Lehmann's and Ritz's bounds from two functions for a hindered plane rotor

(a) A plane rotor has H = −d²/dθ² + V with V = (1/20) cos θ − (1/20) cos 2θ, on 2π-periodic functions and in units of its rotational constant. E₀ < E₁ < … are its levels among states even in θ. Enclose E₀ and E₁ with 2 × 2 matrices.
(b) As in (a), with V = (1/5) cos θ − (1/20) cos 2θ.

Bounds, including those on roots, are rounded outwards (lower ones down, upper ones up). Percentage gaps come from the rounded numbers as printed.

(a) With c = cos θ ∈ [−1, 1], V = −c²/10 + c/20 + 1/20.

Without V, level n is n². Since
  V + 1/8 = −c²/10 + c/20 + 7/40 = (c + 1)(3/20 − c/10) + 1/40 ≥ 0
min–max gives E₂ ≥ 4 − 1/8 = 31/8.

Put K = H − 31/8, and take χ₁ = 1 and χ₂ = c. Then Kχ₁ = −c²/10 + c/20 − 153/40 and Kχ₂ = −c³/10 + c²/20 − 113c/40. Averaging over the normalized measure, ⟨cⁿ⁺²⟩/⟨cⁿ⟩ = (n + 1)/(n + 2) and odd moments vanish, so ⟨c²⟩ = 1/2, ⟨c⁴⟩ = 3/8 and ⟨c⁶⟩ = 5/16. Then
  A₁₁ = (χ₁, Kχ₁) = ⟨−c²/10 + c/20 − 153/40⟩ = −1/20 − 153/40 = −31/8
  A₁₂ = (χ₁, Kχ₂) = ⟨−c³/10 + c²/20 − 113c/40⟩ = 1/40
  A₂₂ = (χ₂, Kχ₂) = ⟨−c⁴/10 + c³/20 − 113c²/40⟩ = −3/80 − 113/80 = −29/20
  B₁₁ = (Kχ₁, Kχ₁) = ⟨c⁴/100 − c³/100 + 307c²/400 − 153c/400 + 23409/1600⟩ = 3/800 + 307/800 + 23409/1600 = 24029/1600
  B₁₂ = (Kχ₁, Kχ₂) = ⟨c⁵/100 − c⁴/100 + 267c³/400 − 133c²/400 + 17289c/1600⟩ = −3/800 − 133/800 = −17/100
  B₂₂ = (Kχ₂, Kχ₂) = ⟨c⁶/100 − c⁵/100 + 227c⁴/400 − 113c³/400 + 12769c²/1600⟩ = 1/320 + 681/3200 + 12769/3200 = 673/160
and the overlaps are S = [[1, 0], [0, 1/2]]. A is negative definite, with determinant 8989/1600.

Write E = 31/8 − s. Ritz's det(A + sS) = 0 is 800s² − 5420s + 8989 = 0, with roots of at least 3.87628 and 2.89871. Lehmann's det(B + sA) = 0 is 7191200s² − 48725760s + 80820593 = 0, with roots of at most 3.87662 and 2.89913. The latter is Ritz's method for 1/K on the vectors Kχ, and gives lower bounds on E₀ and E₁, since K has no third negative level.

So −0.00162 ≤ E₀ ≤ −0.00128 and 0.97587 ≤ E₁ ≤ 0.97629, gaps of 0.035% and 0.043% of the numerical spacing. The uncertified numerical values are −0.001609 and 0.976016.

(b) With c = cos θ ∈ [−1, 1], V = −c²/10 + c/5 + 1/20.

Without V, level n is n². Since
  V + 1/4 = −c²/10 + c/5 + 3/10 = (c + 1)(3/10 − c/10) ≥ 0
min–max gives E₂ ≥ 4 − 1/4 = 15/4.

Put K = H − 15/4, and take χ₁ = 1 and χ₂ = c. Then Kχ₁ = −c²/10 + c/5 − 37/10 and Kχ₂ = −c³/10 + c²/5 − 27c/10. Averaging over the normalized measure, ⟨cⁿ⁺²⟩/⟨cⁿ⟩ = (n + 1)/(n + 2) and odd moments vanish, so ⟨c²⟩ = 1/2, ⟨c⁴⟩ = 3/8 and ⟨c⁶⟩ = 5/16. Then
  A₁₁ = (χ₁, Kχ₁) = ⟨−c²/10 + c/5 − 37/10⟩ = −1/20 − 37/10 = −15/4
  A₁₂ = (χ₁, Kχ₂) = ⟨−c³/10 + c²/5 − 27c/10⟩ = 1/10
  A₂₂ = (χ₂, Kχ₂) = ⟨−c⁴/10 + c³/5 − 27c²/10⟩ = −3/80 − 27/20 = −111/80
  B₁₁ = (Kχ₁, Kχ₁) = ⟨c⁴/100 − c³/25 + 39c²/50 − 37c/25 + 1369/100⟩ = 3/800 + 39/100 + 1369/100 = 11267/800
  B₁₂ = (Kχ₁, Kχ₂) = ⟨c⁵/100 − c⁴/25 + 17c³/25 − 32c²/25 + 999c/100⟩ = −3/200 − 16/25 = −131/200
  B₂₂ = (Kχ₂, Kχ₂) = ⟨c⁶/100 − c⁵/25 + 29c⁴/50 − 27c³/25 + 729c²/100⟩ = 1/320 + 87/400 + 729/200 = 1237/320
and the overlaps are S = [[1, 0], [0, 1/2]]. A is negative definite, with determinant 8309/1600.

Write E = 15/4 − s. Ritz's det(A + sS) = 0 is 800s² − 5220s + 8309 = 0, with roots of at least 3.77009 and 2.7549. Lehmann's det(B + sA) = 0 is 6647200s² − 43400060s + 69137243 = 0, with roots of at most 3.77075 and 2.75834.

So −0.02075 ≤ E₀ ≤ −0.02009 and 0.99166 ≤ E₁ ≤ 0.99510, gaps of 0.065% and 0.34% of the numerical spacing. The uncertified numerical values are −0.020701 and 0.992064.